Ground-state bootstrap of a double well coupled to a harmonic mode

On the whole of ℝ², with ħ = 1, H = ½(p_x² + p_y²) + V and
  V = (x² − 3)² + x + 0.5y² + 2x²y².
Bound the ground energy E₀ on both sides.

Bounds, including derived ones, are rounded outwards (lower ones down, upper ones up). Widths, growth factors and percentages come from the printed numbers, and keep two significant digits.

Expanded, V = x⁴ + 2x²y² − 6x² + 0.5y² + x + 9. The ground state is invariant under y → −y. The partial derivatives of V are
  V_x = 4x³ + 4xy² − 12x + 1
  V_y = 4x²y + y
Stationarity, ⟨[H, O]⟩ = 0, gives
  O = xp_x: ⟨p_x²⟩ = 4⟨x⁴⟩ + 4⟨x²y²⟩ − 12⟨x²⟩ + ⟨x⟩
  O = yp_y: ⟨p_y²⟩ = 4⟨x²y²⟩ + ⟨y²⟩
  O = p_x: 4⟨x³⟩ + 4⟨xy²⟩ − 12⟨x⟩ + 1 = 0
So E₀ = ⟨ε⟩, with ε = 3x⁴ + 6x²y² − 12x² + y² + 1.5x + 9.

Every state has ⟨O†O⟩ ≥ 0, and the ground state also has ⟨O†[H, O]⟩ ≥ 0, as O cannot lower its energy. For O = ∂_x + W, with a polynomial W, these are ⟨P⟩ ≥ 0 and ⟨N⟩ ≥ 0, where
  P = xV_x + W² − W_x, N = ½V_xx − 2WV_x + 0.5|∇W|², and likewise in the other variables.

From below:
  O = ∂_x + 2.6 + 0.1x − 0.9x²: P₁ = 4.81x⁴ + 4x²y² − 0.18x³ − 16.67x² + 3.32x + 6.66
  O = ∂_y + 0.9y − 0.2xy: P₂ = 4.04x²y² − 0.36xy² + 1.81y² + 0.2x − 0.9
  ε − 0.5P₁ − 0.5P₂ = 0.595x⁴ + 1.98x²y² + 0.09x³ + 0.18xy² − 3.665x² + 0.095y² − 0.26x + 6.12
This equals 0.36 + Σ vᵀGv, where the positive pivots of G's Gaussian elimination show that it is a sum of squares:
  v = (x², x, 1), G = [0.595, 0.045, −1.84; 0.045, 0.015, −0.13; −1.84, −0.13, 5.76], pivots ≈ 0.60, 0.012, 0.063
  v = (xy, y), G = [1.98, 0.09; 0.09, 0.095], pivots ≈ 2.0, 0.091
Hence E₀ ≥ 0.36.

From above:
  O = ∂_x + 1.3x: N₃ = −10.4x⁴ − 10.4x²y² + 37.2x² + 2y² − 2.6x − 5.155
  O = ∂_y + 2y: N₄ = −16x²y² + 2x² − 4y² + 2.5
  −ε − 0.3N₃ − 0.4N₄ = 0.12x⁴ + 3.52x²y² + 0.04x² − 0.72x − 8.4535
This equals −9.3 + 3.52x²y² + vᵀGv:
  v = (x², x, 1), G = [0.12, 0, −0.2; 0, 0.44, −0.36; −0.2, −0.36, 0.8465], pivots ≈ 0.12, 0.44, 0.22
Hence E₀ ≤ 9.3.

Give weight 1 to x and y and weight 2 to each momentum. Both conditions, for all O up to a total weight, and stationarity, for products of two such O, form a semidefinite program in the moments. Its least and greatest ⟨H⟩ bound E₀, and its duals are checked exactly. The width between the bounds is relative to the zero-point energy, E₀ − min V ≈ 4.20.

constraints | free moments | lower | upper | width | seconds
⟨V⟩ with position moments only | 8 | −1.7525 | none | — | 0.03
weight 2, without ⟨O†[H, O]⟩ ≥ 0 | 7 | 0.52 | none | — | 0.05
weight 2 (8 operators) | 10 | 0.52 | 8.28 | 1.8 | 0.07
weight 3 (16 operators) | 20 | 2.416 | 7.33 | 1.2 | 0.1
weight 4 (30 operators) | 30 | 2.448518 | 5.66 | 0.76 | 0.3
weight 5 (50 operators) | 48 | 2.44861410 | 5.61 | 0.75 | 1
weight 6 (80 operators) | 65 | 2.44861456 | 2.44902 | 9.7×10⁻⁵ | 5
weight 7 (120 operators) | 93 | 2.44861457 | 2.44861459 | 4.8×10⁻⁹ | 29

Trial states give E₀ ≤ 2.466 (Hartree product) and E₀ ≤ 2.44861458 (44 oscillator states a variable). The bootstrap's upper bound passes the first at weight 6.

With constraints left out at weight 6, and a looser tolerance that alone can cost up to 5×10⁻⁸, each bound's distance from the opposite end of the best interval, [2.44861457, 2.44861458], grows by the factor in brackets:

restriction | lower | upper
momenta appear in no product | 2.432 (×8.3×10⁵) | 7.85 (×13000)
no product of two momenta | 2.44861364 (×47) | 5.62 (×7800)
⟨O†O⟩ only without momenta | 2.44861451 (×3.5) | 2.76 (×770)
⟨O†[H, O]⟩ ≥ 0 only to weight 5, stationarity kept | 2.44861417 (×21) | 5.61 (×7800)
⟨O†O⟩ only to weight 5 | 2.44861452 (×3.0) | 2.58 (×320)

The same constraints bound other means. The further columns are uncertified.

mean of | certified at weight 6 | a loose optimum at weight 2, without ⟨O†[H, O]⟩ ≥ 0 | Hartree product state
x | [−1.63598, −1.63557] | −0.038 | −1.64
x² | [2.78899, 2.78904] | 3.00 | 2.79
y² | [0.14731, 0.14732] | 0.50 | 0.14
x²y² | [0.39294, 0.39296] | 0.00074 | 0.40
x⁴ | [8.95509, 8.95534] | 9.04 | 8.96
p_x² | [2.28868, 2.28872] | 0.083 | 2.30

The covariance of x² and y² is in [−0.01795, −0.01788], so they are anticorrelated. O = y + 0.32xy + 0.05x²y + 0.02y³ has zero mean, ⟨O[H, O]⟩ ≤ 0.199 and ⟨O²⟩ ≥ 0.0592, so E₁ − E₀ ≤ 3.362 (diagonalization gives 3.265). A Gaussian with variances 0.11 and 0.14, centred at (−1.6, 0), gives E₀ ≤ 2.5064, above the best upper bound by 1.4% of the zero-point energy.